Weighted cluster bounds for the Hubbard model on a chain with pentagons and five sites per cell at n = 1

Spin-½ electrons move on an infinite one-dimensional lattice with sites A, B, C, D and E in each cell. Each cell's bonds, with the far end's cell offset in brackets, are of four types:
  α: A–B
  β: A–D, B–C
  γ: A–E, E–B(1)
  δ: B–C(1), D–A(1)
Coordination numbers are 4 for A and B, and 2 for C, D and E.

  H = −Σ_bonds t T_ij + Σ_sites U d_i,

with T_ij = Σ_σ (c†_iσ c_jσ + h.c.), n_i = n_i↑ + n_i↓ and d_i = n_i↑ n_i↓. Here t = 1 and U = 2. There is n = 1 electron per site, and e is the ground-state energy per site. How well do clusters of 2 to 7 sites, and stars, bound e from below?

Bounds are rounded outwards (lower ones down, upper ones up), and levels are rounded down unless marked “about”. Unless stated otherwise, gaps and percentages come from the printed numbers.

Single bonds. Sharing each site's terms equally among its bonds writes H − μ Σ n_i, with μ = 1, as a sum of two-site operators h.
  α, 1 per cell (1 = A, 2 = B): h = −T_12 + 0.5(d_1 + d_2) − 0.25(n_1 + n_2). With N = 0 to 4 electrons the lowest levels are 0, −1.25, −0.25 − 0.25√65 ≥ −2.2656, −1.25 and 0.
  β, 2 per cell (1 = A, 2 = D): h = −T_12 + 0.5 d_1 + d_2 − 0.25 n_1 − 0.5 n_2. The levels are 0, −0.375 − 0.125√65 ≥ −1.3828, −0.375 − 0.125√265 ≥ −2.4099, −0.375 − 0.125√65 ≥ −1.3828 and 0.
  γ, 2 per cell (1 = A, 2 = E): the same h as β.
  δ, 2 per cell (1 = B, 2 = C): the same h as β.
A cell has ⟨Σ n_i⟩ = 5, so e ≥ [−2.2656 + 2 × (−2.4099) + 2 × (−2.4099) + 2 × (−2.4099) + 1 × 5]/5 = −2.3450.

Stars. Give each site its own terms, with μ = 1, and half of each of its bonds. Its neighbours then enter through a single orbital 2, with hopping ½√(Σt²).
  A and B: Σt² = 4 × 1², so h = −T_12 + 2 d_1 − n_1, with lowest levels 0, −0.5 − 0.5√5 ≥ −1.6181, −0.5 − 0.5√17 ≥ −2.5616, −0.5 − 0.5√5 ≥ −1.6181 and 0 for N = 0 to 4.
  C and D: Σt² = 2 × 1², so h = −√0.5 T_12 + 2 d_1 − n_1, with lowest levels 0, −0.5 − 0.5√3 ≥ −1.3661, −2, −0.5 − 0.5√3 ≥ −1.3661 and 0 for N = 0 to 4.
  E: Σt² = 2 × 1², so h = −√0.5 T_12 + 2 d_1 − n_1, with lowest levels 0, −0.5 − 0.5√3 ≥ −1.3661, −2, −0.5 − 0.5√3 ≥ −1.3661 and 0 for N = 0 to 4.
So e ≥ [2 × (−2.5616) + 2 × (−2.0000) − 2.0000 + 1 × 5]/5 ≥ −1.2247.

Upper bounds come from trial states. Uncorrelated sites, filled at random so as to minimize just the on-site terms, have energy 0. A Hartree–Fock state (local spins up to 0.27, a net spin of 0.10 per site, densities that differ by up to 0.08 on equivalent sites) gives e ≤ −0.9154. Matrix-product states of bond dimension 16, 40 and 100 give e ≤ −0.9242, −0.9535 and −0.9601, the last with Sᶻ = 1/2 per cell. A gap is the distance from a lower bound to −0.9601, relative to the energy 0.9601 gained over the uncorrelated sites.

Anderson's clusters. Averaging a ground state over the lattice's symmetries keeps its energy and gives equivalent terms equal means. The equivalent sites are A ~ B and C ~ D. So if a cluster operator h has the same total coefficient, for each type of term, as one cell of H − μ Σ n_i, then 5e − 5μ = ⟨h⟩, which is at least the lowest level λ of h over all sectors of particle number and Sᶻ. Each bound has its own best μ, and a cluster's means refer to a mixture of the lowest states of h with the right density. Several clusters (I, II, …) may share h, and then their λ add. In equal sharing, each of them counts once for every symmetric copy that it has per cell. The table gives the lower bound on e when each total is shared equally, and when the shares are optimized. Sites are named by position, so B1 is site B of cell 1.
row | sites | shape | bonds | largest sector | equal weights | optimized | gap | seconds
(a) | A0 B0 C1; A0 D0 E0 | path; path | 1α 1δ; 1β 1γ | 9 | −1.6605 | −1.6127 | 68% | 0.1
(b) | A0 D0 A1; A0 B0 E0 | path; path | 1β 1δ; 1α 1γ | 9 | −1.6277 | −1.5887 | 65% | 0.2
(c) | A0 B0 E0 C1; A0 D0 E0 B1 | path; path | 1α 1γ 1δ; 1β 2γ | 36 | −1.7982 | −1.5888 | 65% | 0.3
(d) | A0 D0 E0 A1; A0 B0 B1 C1 | path; path | 1β 1γ 1δ; 1α 1β 1δ | 36 | −1.7165 | −1.5499 | 61% | 0.2
(e) | A0 B0 E0 B1 C1 | 5-ring | 1α 1β 2γ 1δ | 100 | −1.2778 | −1.2627 | 32% | 0.2
(f) | A0 B0 D0 E0 B1 C1 | 5-ring, one dangling site | 1α 2β 2γ 1δ | 400 | −1.3899 | −1.2518 | 30% | 0.6
(g) | A0 E0 A1 B1 C1 C2 | tree | 1α 1β 2γ 1δ | 400 | −1.3124 | −1.1010 | 15% | 0.7
(h) | A0 B0 D0 E0 A1 B1 C1 | two 5-rings | 2α 2β 2γ 2δ | 1225 | −1.2064 | −1.2040 | 25% | 0.8
(i) | A0 D0 E0 A1 B1 C1 C2 | 5-ring, two dangling sites | 1α 2β 2γ 2δ | 1225 | −1.2137 | −1.0829 | 13% | 2
With equal weights (c), (d), (f) and (g) each lose to some smaller cluster. Optimized, (g) with 6 sites beats every equal-weight row. At equal size, optimized (g) beats (f) and (i) beats (h) despite having fewer bonds.

Number the sites as listed, from 1. Row (a) has bonds α 12, δ 23 in I and β 12, γ 13 in II. Its optimized weights, at μ = 1, round to
  h on I = −T_12 − 2 T_23 − 0.22 d_1 + 0.96 d_2 + 3.64 d_3 + 0.11 n_1 − 0.48 n_2 − 1.82 n_3.
  h on II = −2 T_12 − 2 T_13 + 3.26 d_1 + 0.36 d_2 + 2 d_3 − 1.63 n_1 − 0.18 n_2 − n_3.
With 0, 1, 2, … electrons the lowest levels are about 0.00, −3.36, −5.730, −5.730, −5.730, −3.36, 0.00 on I; 0.00, −4.01, −7.04, −7.333, −7.04, −4.01, 0.00 on II. The proved minima give e ≥ [−5.7305 − 7.3330 + 1 × 5]/5 = −1.6127.

Row (f) has bonds α 12, β 13 56, γ 14 45, δ 26. Its optimized weights, at μ = 0.33, round to
  h = −T_12 − 0.12 T_13 − 1.88 T_56 − 0.93 T_14 − 1.07 T_45 − 2 T_26 + 0.96 d_1 + 1.6 d_2 + 1.44 d_5 + 4 d_6 + 2 d_4 − 0.15 n_1 − 0.23 n_2 − 0.28 n_5 − 0.05 n_3 − 0.61 n_6 − 0.33 n_4.
The levels are about 0.00, −3.42, −6.20, −7.05, −7.66, −7.888, −7.911, −7.914, −7.83, −5.50, −2.70, 1.36, 6.70. The proved minimum gives e ≥ [−7.9140 + 0.33 × 5]/5 = −1.2528. A separate certificate, not shown, has less rounded coefficients, and its own minimum over all particle numbers gives −1.2518.

Row (g) has bonds α 34, β 45, γ 12 24, δ 46. Its optimized weights, at μ = 1, round to
  h = −T_34 − 2 T_45 − 0.18 T_12 − 1.82 T_24 − 2 T_46 − 0.03 d_1 − 0.14 d_3 + 4.17 d_4 + 2 d_5 + 2 d_6 + 2 d_2 + 0.01 n_1 + 0.07 n_3 − 2.08 n_4 − n_5 − n_6 − n_2.
The levels are about 0.00, −5.06, −8.99, −9.78, −10.43, −10.498, −10.505, −10.498, −10.44, −9.79, −8.99, −5.07, 0.00. The proved minimum gives e ≥ [−10.5048 + 1 × 5]/5 ≥ −1.1010.

Row (i) has bonds α 45, β 12 56, γ 13 35, δ 24 57. In its certificate, at μ = 1.04, h is the sum over rows of the coefficient times the average of the operators.
operators | equal share | mean at equal shares (uncertified) | optimized coefficient, rounded
T_ij on β bonds, total −2:
  T_12 | 1/2 | 0.91 | −0.26
  T_56 | 1/2 | 1.18 | −1.74
T_ij on γ bonds, total −2:
  T_13 | 1/2 | 1.57 | −0.28
  T_35 | 1/2 | 0.69 | −1.72
T_ij on δ bonds, total −2:
  T_24 | 1/2 | 1.59 | −0.17
  T_57 | 1/2 | 1.18 | −1.83
d_i on A and B, total 4:
  d_1 | 1/3 | 0.22 | −0.11
  d_4 | 1/3 | 0.23 | −0.01
  d_5 | 1/3 | 0.22 | 4.12
d_i on C and D, total 4:
  d_2 | 1/3 | 0.21 | 1.21
  d_6 | 1/3 | 0.09 | 1.25
  d_7 | 1/3 | 0.09 | 1.54
n_i on A and B, total −2.08:
  n_1 | 1/3 | 1.06 | 0.07
  n_4 | 1/3 | 1.07 | 0.05
  n_5 | 1/3 | 1.00 | −2.2
n_i on C and D, total −2.08:
  n_2 | 1/3 | 1.03 | −0.53
  n_6 | 1/3 | 0.92 | −0.71
  n_7 | 1/3 | 0.92 | −0.84
The terms that leave no choice add −T_45 + 2 d_3 − 1.04 n_3.
The levels are about 0.00, −4.79, −8.41, −9.22, −9.90, −10.42, −10.612, −10.615, −10.616, −10.35, −9.96, −9.27, −8.43, −4.98, −0.40. The proved minimum gives e ≥ [−10.6159 + 1.04 × 5]/5 ≥ −1.0832. A separate certificate with less rounded coefficients gives −1.0829. Equal weights let ⟨T_13⟩ exceed ⟨T_35⟩ by 0.88, and the optimum brings both to about 0.97.

Reweighting (i) gains 0.1308, or 52% of its gap at equal weights. By the unrounded bounds of separate runs, reweighting only T_ij gives 64% of that gain, only d_i gives 10% and only n_i gives 7%. Reweighting all but T_ij gives 22%, all but d_i gives 65% and all but n_i gives 73%.

The gap 0.1228 of (i) splits among the terms of H by the difference of their uncertified means:
term | coefficient per site | mean in the bound | in the best trial state | part of the gap
T_ij on α bonds | −0.2 | 0.5999 | 0.6581 | −0.0116
T_ij on β bonds | −0.4 | 1.1006 | 1.0020 | 0.0394
T_ij on γ bonds | −0.4 | 0.9727 | 0.9524 | 0.0081
T_ij on δ bonds | −0.4 | 1.1293 | 1.0029 | 0.0506
d_i on A and B | 0.8 | 0.2079 | 0.2206 | 0.0102
d_i on C and D | 0.8 | 0.1146 | 0.1396 | 0.0200
d_i on E | 0.4 | 0.1503 | 0.1656 | 0.0061

Result: −1.0829 ≤ e ≤ −0.9601, a gap of 13%. The lower bound comes from the separate certificate for row (i). The best mean-field energy found, −0.9154, is too high by 0.0447 to 0.1675.